Closed walks for free fermions on a graph of six sites and eight bonds

Each site has one fermion mode, and the number of particles is free. Enclose the lowest eigenvalue E₀ of
  (a) H = (−c₁†c₂ − c₁†c₃ − 3c₂†c₃ − 2c₂†c₄ − 3c₃†c₄ − 3c₃†c₅ − 3c₄†c₆ − c₅†c₆ + h.c.) + 2c₃†c₃ + 2c₅†c₅
  (b) H = (−c₁†c₂ − c₁†c₃ − c₂†c₃ − c₂†c₄ + c₃†c₄ − c₃†c₅ + c₄†c₆ − c₅†c₆ + h.c.)
  (c) H = (−c₁†c₂ − c₁†c₃ − 2c₂†c₃ − 3c₂†c₄ − 2c₃†c₄ − 3c₃†c₅ − 3c₄†c₆ − 2c₅†c₆ + h.c.) − c₁†c₁ − c₂†c₂ + c₃†c₃ + c₄†c₄ − c₅†c₅ − c₆†c₆

Bounds, including intermediate ones, are rounded outwards (lower ones down, upper ones up). Percentages come from the rounded numbers as printed.

(a) Let T be the one-particle matrix. Filling its negative levels gives E₀ = (tr T − S)/2, with S = tr |T|. S is bounded through the traces of powers of T, which are sums over closed walks. Here tr T = 4. Applied to each site's unit vector, T, T² and T³ give
  site 1: (0, −1, −1, 0, 0, 0), (2, 3, 1, 5, 3, 0), (−4, −15, −33, −9, 3, −18)
  site 2: (−1, 0, −3, −2, 0, 0), (3, 14, 1, 9, 9, 6), (−15, −24, −97, −49, 9, −36)
  site 3: (−1, −3, 2, −3, −3, 0), (1, 1, 32, 0, −12, 12), (−33, −97, 96, −134, −132, 12)
  site 4: (0, −2, −3, 0, 0, −3), (5, 9, 0, 22, 12, 0), (−9, −49, −134, −18, 24, −78)
  site 5: (0, 0, −3, 0, 2, −1), (3, 9, −12, 12, 14, −2), (3, 9, −132, 24, 66, −50)
  site 6: (0, 0, 0, −3, −1, 0), (0, 6, 12, 0, −2, 10), (−18, −36, 12, −78, −50, 2)
Their squared norms add up to tr T² = 2 + 14 + 32 + 22 + 14 + 10 = 94, tr T⁴ = 48 + 404 + 1314 + 734 + 578 + 284 = 3362 and tr T⁶ = 1744 + 13988 + 55238 + 27422 + 24946 + 10352 = 133690. By Hölder's inequality, √((tr T²)³/tr T⁴) ≤ S ≤ √(n tr T²) for n sites. That is √(94³/3362) ≤ S ≤ √(6·94), or 15.7178 ≤ S ≤ 23.7487.

By the rows' sums of absolute values, every level has a size x between 0 and 12. Sum over the levels a polynomial that is nonnegative there, and whose only odd power is x:
  (2x − 7)²(12 − x)(x + 19) = −4x⁴ + 1059x² − 6727x + 11172, so S ≤ (−4·3362 + 1059·94 + 11172·6)/6727 ≤ 22.7635
  (x² − 8x + 11)²(x² + 16x + 75) = x⁶ − 95x⁴ + 3755x² − 11264x + 9075, so S ≤ (133690 − 95·3362 + 3755·94 + 9075·6)/11264 ≤ 19.6840
  x(x − 6)²(12 − x)(x² + 24x + 162) = −x⁶ + 234x⁴ − 18792x² + 69984x, so S ≥ (133690 − 234·3362 + 18792·94)/69984 ≥ 15.9097
Finally, E₀ = (4 − S)/2.

Hence −7.8420 ≤ E₀ ≤ −5.9548, a gap of 24% of the upper bound's depth below the spectrum's mean (at 2). Numerically (uncertified) E₀ ≈ −7.3574, so the upper bound has 74% of the slack.

(b) Here tr T = 0. Applied to each site's unit vector, T, T² and T³ give
  site 1: (0, −1, −1, 0, 0, 0), (2, 1, 1, 0, 1, 0), (−2, −3, −4, 0, −1, −1)
  site 2: (−1, 0, −1, −1, 0, 0), (1, 3, 0, −1, 1, −1), (−3, 0, −6, −4, 1, −2)
  site 3: (−1, −1, 0, 1, −1, 0), (1, 0, 4, 1, 0, 2), (−4, −6, 0, 6, −6, 1)
  site 4: (0, −1, 1, 0, 0, 1), (0, −1, 1, 3, −2, 0), (0, −4, 6, 2, −1, 5)
  site 5: (0, 0, −1, 0, 0, −1), (1, 1, 0, −2, 2, 0), (−1, 1, −6, −1, 0, −4)
  site 6: (0, 0, 0, 1, −1, 0), (0, −1, 2, 0, 0, 2), (−1, −2, 1, 5, −4, 0)
So tr T² = 2 + 3 + 4 + 3 + 2 + 2 = 16, tr T⁴ = 7 + 13 + 22 + 15 + 10 + 9 = 76 and tr T⁶ = 31 + 66 + 125 + 82 + 55 + 47 = 406. By Hölder's inequality, √(16³/76) ≤ S ≤ √(6·16), or 7.3413 ≤ S ≤ 9.7980.

Now x ≤ 4:
  (2x − 3)²(4 − x)(x + 7) = −4x⁴ + 139x² − 363x + 252, so S ≤ (−4·76 + 139·16 + 252·6)/363 = 104/11 ≤ 9.4546
  (2x² − 7x + 5)²(4x² + 28x + 59) = 16x⁶ − 272x⁴ + 2211x² − 3430x + 1475, so S ≤ (16·406 − 272·76 + 2211·16 + 1475·6)/3430 = 3005/343 ≤ 8.7610
  x(x − 2)²(4 − x)(x² + 8x + 18) = −x⁶ + 26x⁴ − 232x² + 288x, so S ≥ (406 − 26·76 + 232·16)/288 = 119/16 = 7.4375
Finally, E₀ = −S/2.

Hence −4.3805 ≤ E₀ ≤ −3.7187, a gap of 18% of the upper bound's depth below the spectrum's mean (at 0). Numerically E₀ ≈ −4.1732, so the upper bound has 69% of the slack.

(c) Here tr T = −2. Applied to each site's unit vector, T, T² and T³ give
  site 1: (−1, −1, −1, 0, 0, 0), (3, 4, 2, 5, 3, 0), (−9, −26, −28, −11, −9, −21)
  site 2: (−1, −1, −2, −3, 0, 0), (4, 15, 7, 4, 6, 9), (−26, −45, −53, −82, −45, −33)
  site 3: (−1, −2, 1, −2, −3, 0), (2, 7, 19, 2, 0, 12), (−28, −53, −1, −93, −81, −18)
  site 4: (0, −3, −2, 1, 0, −3), (5, 4, 2, 23, 12, 0), (−11, −82, −93, 7, −18, −93)
  site 5: (0, 0, −3, 0, −1, −2), (3, 6, 0, 12, 14, 4), (−9, −45, −81, −18, −22, −68)
  site 6: (0, 0, 0, −3, −2, −1), (0, 9, 12, 0, 4, 14), (−21, −33, −18, −93, −68, −22)
So tr T² = 3 + 15 + 19 + 23 + 14 + 14 = 88, tr T⁴ = 63 + 423 + 562 + 718 + 401 + 437 = 2604 and tr T⁶ = 2184 + 15348 + 19128 + 24516 + 14099 + 15611 = 90886. By Hölder's inequality, √(88³/2604) ≤ S ≤ √(6·88), or 16.1772 ≤ S ≤ 22.9783.

Now x ≤ 9:
  (2x − 7)²(9 − x)(x + 16) = −4x⁴ + 723x² − 4375x + 7056, so S ≤ (−4·2604 + 723·88 + 7056·6)/4375 ≤ 21.8387
  (x² − 8x + 12)²(x² + 16x + 76) = x⁶ − 92x⁴ + 3760x² − 12288x + 10944, so S ≤ (90886 − 92·2604 + 3760·88 + 10944·6)/12288 ≤ 20.1711
Finally, E₀ = (−2 − S)/2.

Hence −11.0856 ≤ E₀ ≤ −9.0886, a gap of 25% of the upper bound's depth below the spectrum's mean (at −1). Numerically E₀ ≈ −10.5881, so the upper bound has 75% of the slack.